Sums of squares for a spin-½ chain with XIX, XIZ, ZIX and ZZ terms

Each site n ∈ ℤ has a spin ½, with Pauli matrices Xₙ, Yₙ, Zₙ, and

H = Σₙ [−XₙXₙ₊₂ + 2 (XₙZₙ₊₂ + ZₙXₙ₊₂) + ZₙZₙ₊₁].

Bound the ground-state energy per site, e, by writing H as a constant plus squares.

Bounds are rounded outwards (lower ones down, upper ones up), but values after ≈ are rounded to the nearest. Gaps come from the printed numbers.

Term by term, e ≥ −6. Anticommuting terms do better, with a term shared among its translates where that helps: (−X₁X₃ + 2X₁Z₃ + Z₁Z₂)² = 6 and (Z₁X₃ + Z₃X₅)² = 2, so e ≥ −√6 − √2 ≥ −3.864.

A square A†A has a nonnegative mean, and a Pauli string's lies in [−1, 1]. Write ≃ for equality once summed over translates.
A = 11 + 3iY₃ + 3Z₃Z₄ − 6X₁X₃ + 7Z₁X₃ + 5Z₃X₅ has A†A = 249 + 18X₃Z₄ + 66Z₃Z₄ + 30Z₄X₅ − 132X₁X₃ + 36X₁Z₃ + 154Z₁X₃ − 42Z₁Z₃ + 30X₃X₅ + 110Z₃X₅ ≃ 249 + 18X₁Z₂ + 30Z₁X₂ + 66Z₁Z₂ − 102X₁X₃ + 36X₁Z₃ + 264Z₁X₃ − 42Z₁Z₃.
B = 12 − 4iY₃ − 3X₂Z₃ + 4Z₂Z₃ + 6X₁Z₃ + 7X₃Z₅ has B†B = 270 − 36X₁X₂ + 48X₁Z₂ + 24X₂X₃ − 72X₂Z₃ − 32Z₂X₃ + 96Z₂Z₃ − 48X₁X₃ + 144X₁Z₃ + 168X₃Z₅ + 56Z₃Z₅ ≃ 270 − 12X₁X₂ − 24X₁Z₂ − 32Z₁X₂ + 96Z₁Z₂ − 48X₁X₃ + 312X₁Z₃ + 56Z₁Z₃.
C = Y₃ − iX₂Z₃ + iX₁X₃ has C†C = 3 + 2X₂X₃ + 2X₁Z₃ ≃ 3 + 2X₁X₂ + 2X₁Z₃.
The summand of H is then ≃ (1/138) A†A + (1/184) B†B + (1/46) C†C − 307/92 + (1/46) X₁X₂ − (1/23) Z₁X₂ + (2/23) Z₁X₃, so e ≥ −307/92 − 1/46 − 1/23 − 2/23 = −321/92 ≈ −3.4891.

Matrix-product states of bond dimension χ give e ≤ −3.091 (χ = 2), −3.177 (χ = 4) and −3.178 (χ = 8 to 32). From its unrounded means, the best has ⟨A†A⟩ = 11.3, ⟨B†B⟩ = 25.5 and ⟨C†C⟩ = 0.87. With their weights these contribute 0.082 + 0.139 + 0.019 = 0.240 to its excess of about 0.311 over −321/92, and the leftover strings the rest. The best product state found has −3.000, which puts the correlation energy at about 0.178. Gaps to −3.178 below are fractions of that.

A semidefinite program finds the best squares built from all strings, of limited length, in a window of sites, with leftover terms of H bounded by their size:

most factors | most sites spanned | window | strings | e ≥ | gap | time
1 | 1 | 4 | 13 | −4.557 | 775% | 0.01 s
1 | 1 | 12 | 37 | −4.557 | 775% | 0.02 s
2 | 2 | 4 | 40 | −4.171 | 558% | 0.02 s
2 | 2 | 10 | 112 | −4.155 | 549% | 0.1 s
2 | 3 | 6 | 100 | −3.283 | 59% | 0.1 s
3 | 3 | 4 | 112 | −4.171 | 558% | 0.05 s
3 | 3 | 6 | 208 | −3.255 | 43% | 0.5 s
2 | 3 | 10 | 184 | −3.239 | 34% | 0.7 s
3 | 3 | 8 | 304 | −3.223 | 25% | 3 s
3 | 4 | 6 | 397 | −3.225 | 26% | 2 s

So −3.223 ≤ e ≤ −3.178. The lower bound comes from the row (3, 3, 8), by a separate certificate that is not printed.

uncertified mean | best row's optimum | trial state
XₙXₙ₊₂ | 0.351 | 0.396
XₙZₙ₊₂ | −0.621 | −0.585
ZₙXₙ₊₂ | −0.621 | −0.585
ZₙZₙ₊₁ | −0.388 | −0.442
XₙXₙ₊₁ | −0.444 | −0.482
XₙZₙ₊₁ | 0.387 | 0.433
ZₙXₙ₊₁ | 0.387 | 0.433
ZₙZₙ₊₂ | 0.234 | 0.320